H in a slab of width 1.4 and in a magnetic field of 6: bounding the electron's mean position along the axis from both sides by a moment bootstrap

An electron moves at distance r from a nucleus of charge 1 fixed at the origin. A magnetic field of strength 6 is parallel to z. In the symmetric gauge, and with spin left out, it adds 6²/8 times the squared distance from the axis. A hard wall confines it to −0.4 ≤ z ≤ 1. E is the lowest level with angular momentum 0 about the z axis. In atomic units
  H = −∇²/2 + V, with V = 9(r² − z²)/2 − 1/r.
Take it as known from a trial state that E ≤ 3.42964. The trial state's other means are not bounds, however. The task is to bound the electron's mean position along the axis in the exact state, without a basis set.

The configurations are |z| ≤ r with −0.4 ≤ z ≤ 1. The lowest state is unique and has no nodes, so it is a function of r and z. With Δ = ∇²,
  |∇r|² = 1, |∇z|² = 1, ∇r·∇z = z/r, Δr = 2/r, Δz = 0.
The quantity to bound is the mean of O = z. In the trial state, which comes from a large variational calculation, this mean is about 0.258 (computed).

Let ψ be the lowest state, ⟨X⟩ the mean of X with weight |ψ|², and g = ∇ ln ψ. For any function f, ⟨f(H − E)⟩ = 0, which after integrating by parts reads
  ⟨f|g|²/2 + f(V − E) − Δf/4⟩ = 0.
For any vector field Y, integrating by parts gives
  ⟨Y·g + div Y/2⟩ = 0,
where div(h∇v) = ∇h·∇v + hΔv. Here Y and ∇f must stay bounded near the charges, have no jumps, and grow at most like a power, so that no boundary term is left. The bootstrap keeps a few of these identities, forgets that they come from a wave function, and allows any probability distribution of the configuration and of g that satisfies them. The bound is the most extreme mean of any allowed distribution. An identity that this distribution already satisfies can't improve it alone. One that it violates may not either, if other distributions tie with it. To prove a bound, add the identities with multipliers, so that f and Y become sums. Completing the square in g gives
  ⟨f(V − E) − Δf/4 + div Y/2 − |Y|²/(2f)⟩ ≤ 0, provided that f ≥ 0.
As f ≥ 0, this stays true with E raised to 3.42964. Call the function in these brackets U. Then if O + U ≥ C everywhere, ⟨O⟩ ≥ C, and if O − U ≤ C everywhere, ⟨O⟩ ≤ C. “Proved” means that this was verified rigorously for all configurations by Bernstein subdivision. Proved bounds are rounded outwards. Limits are for ε → 0⁺, and a vanishing probability can still add to a mean that is large there. The distributions are rounded, so they meet even the kept identities only to within about 3% of their terms.

Each round scans a list of 26 simple identities for single additions, taking each f with its matching Y. It also looks for groups, by adding all the identities up to some degree and, if they gain, dropping the least useful in turn. It sets aside additions that gain too little, are numerically doubtful, or would bring more than 6 new identities or 14 in all. Of the rest it keeps the one with the largest estimate of ln(old gap/new gap)/(n + 1), even if another has a better bound. Here n is the number of identities added, and the gap is to the trial state's mean of O. Any other additions shown are picked afterwards, and only if their bounds are worse and don't nearly tie.

First the lower bound. Start with (1) and (2):
  (1) f = 1: ⟨|g|²⟩/2 + 9⟨r² − z²⟩/2 − ⟨1/r⟩ − E = 0.
  (2) Y = ∇r: ⟨∇r·g⟩ + ⟨1/r⟩ = 0.
These alone give nothing beyond the range of O itself (computed).

Round 1. Some of the candidate identities:
  (3) f = z: ⟨z|g|²⟩/2 + 9⟨z(r² − z²)⟩/2 − ⟨z/r⟩ − E⟨z⟩ = 0.
  (4) Y = r∇z: ⟨r∇z·g⟩ + ⟨z/r⟩/2 = 0.
  (5) f = z²: ⟨z²|g|²⟩/2 − 1/2 − ⟨z²/r⟩ + 9⟨z²(r² − z²)⟩/2 − E⟨z²⟩ = 0.
  (6) f = rz: ⟨rz|g|²⟩/2 − ⟨z/r⟩ − ⟨z⟩ + 9⟨rz(r² − z²)⟩/2 − E⟨rz⟩ = 0.
  (7) f = r²: ⟨r²|g|²⟩/2 − 3/2 − ⟨r⟩ + 9⟨r²(r² − z²)⟩/2 − E⟨r²⟩ = 0.
  (8) Y = ∇z: ⟨∇z·g⟩ = 0.
  (9) Y = rz∇z: ⟨rz∇z·g⟩ + ⟨r⟩/2 + ⟨z²/r⟩/2 = 0.
Adding identities to those kept so far would give (computed):
  (8): no gain (meaning under about 1% of what is left to gain)
  (3), (4), (5), (6), (7) and (9): ⟨O⟩ ≥ −0.20
  (4): no gain
Keep (3), (4), (5), (6), (7) and (9). Leaving one of them out would give, for example (computed):
  (3), (4), (5), (6) and (7) alone: ⟨O⟩ ≥ −0.25
  (3), (4), (5), (6) and (9) alone: ⟨O⟩ ≥ −0.35
With f = 0.047 − 0.14z + 0.06r² + 0.3rz − 0.16z² and Y = 0.05∇r + (0.1r + 0.25rz)∇z, ⟨O⟩ ≥ −0.22 is proved.

Round 2. Some of the candidate identities:
  (10) Y = r²∇r: ⟨r²∇r·g⟩ + 2⟨r⟩ = 0.
  (11) f = r: ⟨r|g|²⟩/2 − ⟨1/r⟩/2 − 1 + 9⟨r(r² − z²)⟩/2 − E⟨r⟩ = 0.
  (12) Y = r∇r: ⟨r∇r·g⟩ + 3/2 = 0.
  (13) f = z³: ⟨z³|g|²⟩/2 − 3⟨z⟩/2 − ⟨z³/r⟩ + 9⟨z³(r² − z²)⟩/2 − E⟨z³⟩ = 0.
Adding identities to those kept so far would give (computed):
  (10): ⟨O⟩ ≥ −0.19
  (11) and (12): ⟨O⟩ ≥ −0.18
  (12): ⟨O⟩ ≥ −0.19
  (8): no gain
  (13): ⟨O⟩ ≥ −0.10
Keep (13). With f = 0.09 − 0.06z + 0.003r² − 0.001rz − 0.4z² + 0.5z³ and Y = 0.12∇r + (0.04r − 0.007rz)∇z, ⟨O⟩ ≥ −0.11 is proved.
One more round was tried, but did not end in a better proved bound.

Now the upper bound. Start with (1) and (2).
These alone give nothing beyond the range of O itself (computed).

Round 1. Some of the candidate identities:
  (14) Y = z∇z: ⟨z∇z·g⟩ + 1/2 = 0.
  (15) Y = z²∇z: ⟨z²∇z·g⟩ + ⟨z⟩ = 0.
Adding identities to those kept so far would give (computed):
  (12): no gain
  (8): no gain
  (5), (8), (14) and (15): ⟨O⟩ ≤ 0.73
Keep (5), (8), (14) and (15). Leaving one of them out would give, for example (computed):
  (8), (14) and (15) alone: ⟨O⟩ ≤ 0.81
  (5), (8) and (14) alone: ⟨O⟩ ≤ 0.90
With f = 0.11 − 0.07z² and Y = 0.2∇r + (−0.2 − 0.5z + 0.6z²)∇z, ⟨O⟩ ≤ 0.75 is proved.

Round 2. Some of the candidate identities:
  (16) Y = z∇r: ⟨z∇r·g⟩ + 3⟨z/r⟩/2 = 0.
Adding identities to those kept so far would give (computed):
  (16): ⟨O⟩ ≤ 0.72
  (4): no gain
  (13): ⟨O⟩ ≤ 0.60
  (11) and (12): ⟨O⟩ ≤ 0.73
Keep (13). With f = 0.038 + 0.28z² − 0.3z³ and Y = 0.1∇r + (−0.12 − 0.3z + 0.4z²)∇z, ⟨O⟩ ≤ 0.62 is proved.
One more round was tried, but did not end in a better proved bound.

Together, −0.11 ≤ ⟨O⟩ ≤ 0.62.